A rank-one comparison for the transverse-field Ising model on an open chain of six sites

Each site has a spin ½ with Pauli matrices X, Y, Z, and a string is a product of these. Enclose the lowest eigenvalue E₀ of
  (a) H = 2Z₁Z₂ + Z₂Z₃ + 2Z₃Z₄ + Z₄Z₅ + 2Z₅Z₆ − 4X₁ − 4X₂ − 5X₃ − 5X₄ − 4X₅ − 4X₆
  (b) H = −2Z₁Z₂ − 2Z₂Z₃ − Z₃Z₄ − 2Z₄Z₅ − 2Z₅Z₆ − 3X₁ − 2X₂ − 3X₃ − 3X₄ − 2X₅ − 3X₆
  (c) H = 2Z₁Z₂ + 2Z₂Z₃ + 2Z₃Z₄ + 2Z₄Z₅ + 2Z₅Z₆ − 5X₁ − 5X₂ − 5X₃ − 5X₄ − 5X₅ − 5X₆

Bounds, including intermediate ones, are rounded outwards (lower ones down, upper ones up). Percentages come from the rounded numbers as printed.

(a) Write H = T + V, with T the field. Flipping all spins changes neither. In the Z basis and in binary order from all up, with the first spin kept up, V = 8, 4, 2, 6, 2, −2, 0, 4, 2, −2, −4, 0, 4, 0, 2, 6, 2, −2, −4, 0, −4, −8, −6, −2, 0, −4, −6, −2, 2, −2, 0, 4. Adding the two minima gives E₀ ≥ −26 − 8 = −34.

By Perron–Frobenius the ground state is even under that flip, and an even excitation of T's ground state φ reverses at least two X's. In the even sector, T's lowest level is −26 and its next is Δ = 2(4 + 4) = 16 higher, so there T ≥ −10 − 16|φ⟩⟨φ|. With D = V + 16.9, this gives H + 26.9 ≥ D − Δ|φ⟩⟨φ|. As D is positive, the right side is nonnegative just when ⟨φ|D⁻¹|φ⟩ ≤ 1/Δ, and φ weights all configurations equally. Counting equal values of V together, 32⟨φ|D⁻¹|φ⟩ is
  1/8.9 + 2/10.9 + 4/12.9 + 6/14.9 + 6/16.9 + 6/18.9 + 4/20.9 + 2/22.9 + 1/24.9 ≤ 2.0000 ≤ 32/16,
which proves E₀ ≥ −26.9.

For an upper bound, take these blocks side by side (unnormalized, with Z = 1 on ↑):
  3|↑↑⟩ + 4|↑↓⟩ + 4|↓↑⟩ + 3|↓↓⟩ on sites 1 and 2, with ⟨X₁⟩ = ⟨X₂⟩ = 24/25, ⟨Z₂⟩ = 0, ⟨Z₁Z₂⟩ = −7/25
  4|↑↑⟩ + 5|↑↓⟩ + 5|↓↑⟩ + 4|↓↓⟩ on sites 3 and 4, with ⟨X₃⟩ = ⟨X₄⟩ = 40/41, ⟨Z₃⟩ = ⟨Z₄⟩ = 0, ⟨Z₃Z₄⟩ = −9/41
  3|↑↑⟩ + 4|↑↓⟩ + 4|↓↑⟩ + 3|↓↓⟩ on sites 5 and 6, with ⟨X₅⟩ = ⟨X₆⟩ = 24/25, ⟨Z₅⟩ = 0, ⟨Z₅Z₆⟩ = −7/25
A term's mean is the product of its parts' means in the blocks. This gives ⟨H⟩ = 2·(−7/25) + 2·(−9/41) + 2·(−7/25) − 4·(24/25) − 4·(24/25) − 5·(40/41) − 5·(40/41) − 4·(24/25) − 4·(24/25) ≤ −26.6751.

Hence −26.9 ≤ E₀ ≤ −26.6751, a gap of 33% of the trial energy's depth below the lowest level of the field alone (at −26). Numerically (uncertified) E₀ ≈ −26.8068, so the upper bound has 59% of the slack.

(b) Now V = −9, −5, −1, −5, −3, 1, −3, −7, −3, 1, 5, 1, −1, 3, −1, −5, −1, 3, 7, 3, 5, 9, 5, 1, −3, 1, 5, 1, −1, 3, −1, −5. Adding the two minima gives E₀ ≥ −16 − 9 = −25.

In the even sector, T's lowest level is −16 and its next is Δ = 2(2 + 2) = 8 higher, so there T ≥ −8 − 8|φ⟩⟨φ|. With D = V + 10.54, this gives H + 18.54 ≥ D − Δ|φ⟩⟨φ|. Then 32⟨φ|D⁻¹|φ⟩ is
  1/1.54 + 1/3.54 + 4/5.54 + 4/7.54 + 6/9.54 + 6/11.54 + 4/13.54 + 4/15.54 + 1/17.54 + 1/19.54 ≤ 3.9943 ≤ 32/8,
which proves E₀ ≥ −18.54.

For an upper bound, take these blocks side by side:
  6|↑↑↑⟩ + 4|↑↑↓⟩ + 3|↑↓↑⟩ + 4|↑↓↓⟩ + 4|↓↑↑⟩ + 3|↓↑↓⟩ + 4|↓↓↑⟩ + 6|↓↓↓⟩ on sites 1, 2 and 3, with ⟨X₁⟩ = ⟨X₃⟩ = 72/77, ⟨X₂⟩ = 68/77, ⟨Z₃⟩ = 0, ⟨Z₁Z₂⟩ = ⟨Z₂Z₃⟩ = 27/77
  6|↑↑↑⟩ + 4|↑↑↓⟩ + 3|↑↓↑⟩ + 4|↑↓↓⟩ + 4|↓↑↑⟩ + 3|↓↑↓⟩ + 4|↓↓↑⟩ + 6|↓↓↓⟩ on sites 4, 5 and 6, with ⟨X₄⟩ = ⟨X₆⟩ = 72/77, ⟨Z₄⟩ = 0, ⟨X₅⟩ = 68/77, ⟨Z₄Z₅⟩ = ⟨Z₅Z₆⟩ = 27/77
This gives ⟨H⟩ = −2·(27/77) − 2·(27/77) − 2·(27/77) − 2·(27/77) − 3·(72/77) − 2·(68/77) − 3·(72/77) − 3·(72/77) − 2·(68/77) − 3·(72/77) = −1352/77 ≤ −17.5584.

Hence −18.54 ≤ E₀ ≤ −17.5584, a gap of 63% of the trial energy's depth below the lowest level of the field alone (at −16). Numerically E₀ ≈ −17.6752, so the lower bound has 88% of the slack.

(c) Now V = 10, 6, 2, 6, 2, −2, 2, 6, 2, −2, −6, −2, 2, −2, 2, 6, 2, −2, −6, −2, −6, −10, −6, −2, 2, −2, −6, −2, 2, −2, 2, 6. Adding the two minima gives E₀ ≥ −30 − 10 = −40.

In the even sector, T's lowest level is −30 and its next is Δ = 2(5 + 5) = 20 higher, so there T ≥ −10 − 20|φ⟩⟨φ|. With D = V + 21.04, this gives H + 31.04 ≥ D − Δ|φ⟩⟨φ|. Then 32⟨φ|D⁻¹|φ⟩ is
  1/11.04 + 5/15.04 + 10/19.04 + 10/23.04 + 5/27.04 + 1/31.04 ≤ 1.5994 ≤ 32/20,
which proves E₀ ≥ −31.04.

For an upper bound, take these blocks side by side:
  4|↑↑↑⟩ + 5|↑↑↓⟩ + 6|↑↓↑⟩ + 5|↑↓↓⟩ + 5|↓↑↑⟩ + 6|↓↑↓⟩ + 5|↓↓↑⟩ + 4|↓↓↓⟩ on sites 1, 2 and 3, with ⟨X₁⟩ = ⟨X₃⟩ = 50/51, ⟨X₂⟩ = 49/51, ⟨Z₃⟩ = 0, ⟨Z₁Z₂⟩ = ⟨Z₂Z₃⟩ = −10/51
  4|↑↑↑⟩ + 5|↑↑↓⟩ + 6|↑↓↑⟩ + 5|↑↓↓⟩ + 5|↓↑↑⟩ + 6|↓↑↓⟩ + 5|↓↓↑⟩ + 4|↓↓↓⟩ on sites 4, 5 and 6, with ⟨X₄⟩ = ⟨X₆⟩ = 50/51, ⟨Z₄⟩ = 0, ⟨X₅⟩ = 49/51, ⟨Z₄Z₅⟩ = ⟨Z₅Z₆⟩ = −10/51
This gives ⟨H⟩ = 2·(−10/51) + 2·(−10/51) + 2·(−10/51) + 2·(−10/51) − 5·(50/51) − 5·(49/51) − 5·(50/51) − 5·(50/51) − 5·(49/51) − 5·(50/51) = −1570/51 ≤ −30.7843.

Hence −31.04 ≤ E₀ ≤ −30.7843, a gap of 33% of the trial energy's depth below the lowest level of the field alone (at −30). Numerically E₀ ≈ −31.0061, so the upper bound has 87% of the slack.